Temple and Lehmann bounds for a harmonic trap with a Gaussian dimple in the g wave

In the continuum in three dimensions, H = −½∇² + V(r) (ħ = 1, unit mass), with V(r) = r²/2 − e^(−8r²). Bound the lowest level E with ℓ = 4, using N-term polynomials in r times r⁵ e^(−2.5r) or in r² times r⁵ e^(−0.5r²) as reduced radial functions. Errors are relative to the kinetic energy.

Bounds are rounded outwards (lower ones down, upper ones up). Errors and the gap come from the printed numbers; errors marked "under" are worst cases, rounded up.

Temple's bound, E ≥ ⟨H⟩ − σ²/(ρ − ⟨H⟩) with σ² = ⟨H²⟩ − ⟨H⟩², follows from (H − E)(H − ρ) ≥ 0. It needs a ρ above ⟨H⟩ and no higher than the rest of this sector's spectrum. Interval arithmetic shows V + 10/r² ≥ 1729.41609 + 0.0028640478/sinh²(0.017r) − 1729.39623 sech²(0.017r). That Pöschl–Teller potential, a constant plus ½[α²s(s − 1)/sinh²(αr) − α²b(b + 1) sech²(αr)] with α = 0.017, s = 4.98 and b = 3459, adds ½[−α²(b − s − 2n)²] to that constant for n nodes. It therefore has its second level at 1729.41609 + ½[−(0.017·3452.02)²] ≈ 7.490, so take ρ = 7.49. For reference, node counting gives 5.49999434 < E < 5.49999436, with a kinetic energy near 2.75. The tables give the N-term Ritz upper bound, that state's variance and Temple bound, and Lehmann's lower bound. Brackets give errors from the middle of the node count's interval.

For u = r⁵ e^(−2.5r), Hu/u = 12.5/r − 3.125 + 0.5r² − e^(−8r²). ⟨1/r⟩ = 1/2 = 0.5, ⟨r²⟩ = 5.28 and ⟨e^(−8r²)⟩ ≈ 0.0000943087, so ⟨H⟩ ≈ 5.764906. The square is 156.25/r² − 78.125/r + 9.765625 + 12.5r − 3.125r² + 0.25r⁴ − 25e^(−8r²)/r + 6.25e^(−8r²) − r²e^(−8r²) + e^(−16r²), so ⟨H²⟩ ≈ 43.40278 − 39.06250 + 9.76563 + 27.50000 − 16.50000 + 9.60960 − 0.00372 + 0.00059 − 0.00005 + 0.00001 ≈ 34.7123 and σ² ≈ 1.4782. Temple subtracts 1.4782/1.7251 ≈ 0.8569.
With u normalized and ru added, the matrices of 1, H and H² are S ≈ [[1, 2.2], [2.2, 5.28]], H ≈ [[5.76491, 12.4889], [12.4889, 30.7192]] and G ≈ [[34.7123, 72.7756], [72.7756, 185.158]]. From the unrounded entries, Ritz's equation is λ² − 14.1058λ + 47.9989 ≈ 0. Lehmann's bound, the best Temple bound in the span, is the root below ρ of det(G − ρH − λ(H − ρS)), here λ² − 19.6479λ + 74.4092 ≈ 0.
N | Ritz | its σ² | its Temple bound | Lehmann
1 | 5.77 (9.8%) | 1.48 | 4.90 (22%) | 4.90 (22%)
2 | 5.733 (8.5%) | 1.15 | 5.07 (16%) | 5.12 (14%)
3 | 5.532 (1.2%) | 0.2781 | 5.38 (4.4%) | 5.434 (2.4%)
4 | 5.528 (1.0%) | 0.289 | 5.38 (4.4%) | 5.435 (2.4%)
6 | 5.5020 (0.073%) | 0.0359 | 5.483 (0.62%) | 5.4916 (0.31%)
8 | 5.50042 (0.015%) | 0.00803 | 5.4963 (0.13%) | 5.4982 (0.065%)
At N = 8 (1.5 s), the Ritz state's innermost 1% of probability carries 6% of σ², and its outermost 1% carries 81%.

For u = r⁵ e^(−0.5r²), Hu/u = 5.5 − e^(−8r²). ⟨e^(−8r²)⟩ = 1/177147 ≈ 5.64503×10⁻⁶, so ⟨H⟩ ≈ 5.499994355. The square is 30.25 − 11e^(−8r²) + e^(−16r²), so ⟨H²⟩ ≈ 30.25000 − 0.00006 + 2×10⁻⁷ ≈ 30.24994 and σ² ≈ 1.7079×10⁻⁷, from unrounded values. Temple subtracts (1.7079×10⁻⁷)/1.9900 ≈ 8.582×10⁻⁸.
Adding r²u gives S ≈ [[1, 5.5], [5.5, 35.75]], H ≈ [[5.49999, 30.25], [30.25, 207.625]] and G ≈ [[30.2499, 166.375], [166.375, 1224.44]]. From the unrounded entries, Ritz's equation is λ² − 12.999969754λ + 41.249822356 ≈ 0. Lehmann's is λ² − 13.000053079λ + 41.250280473 ≈ 0.
N | Ritz | its σ² | its Temple bound | Lehmann
1 | 5.499994355 (under 6×10⁻⁷%) | 1.71×10⁻⁷ | 5.499994269 (2.9×10⁻⁶%) | 5.499994269 (2.9×10⁻⁶%)
2 | 5.499994355 (under 6×10⁻⁷%) | 1.71×10⁻⁷ | 5.499994269 (2.9×10⁻⁶%) | 5.499994269 (2.9×10⁻⁶%)
3 | 5.499994355 (under 6×10⁻⁷%) | 1.70×10⁻⁷ | 5.499994269 (2.9×10⁻⁶%) | 5.499994269 (2.9×10⁻⁶%)
At N = 3, the Ritz state's innermost 1% of probability carries over 99% of σ², and its outermost 1% carries under 1%.

With ρ = 7.49, the tables give at best 5.499994269 ≤ E ≤ 5.499994355, a gap of 3.1×10⁻⁶%.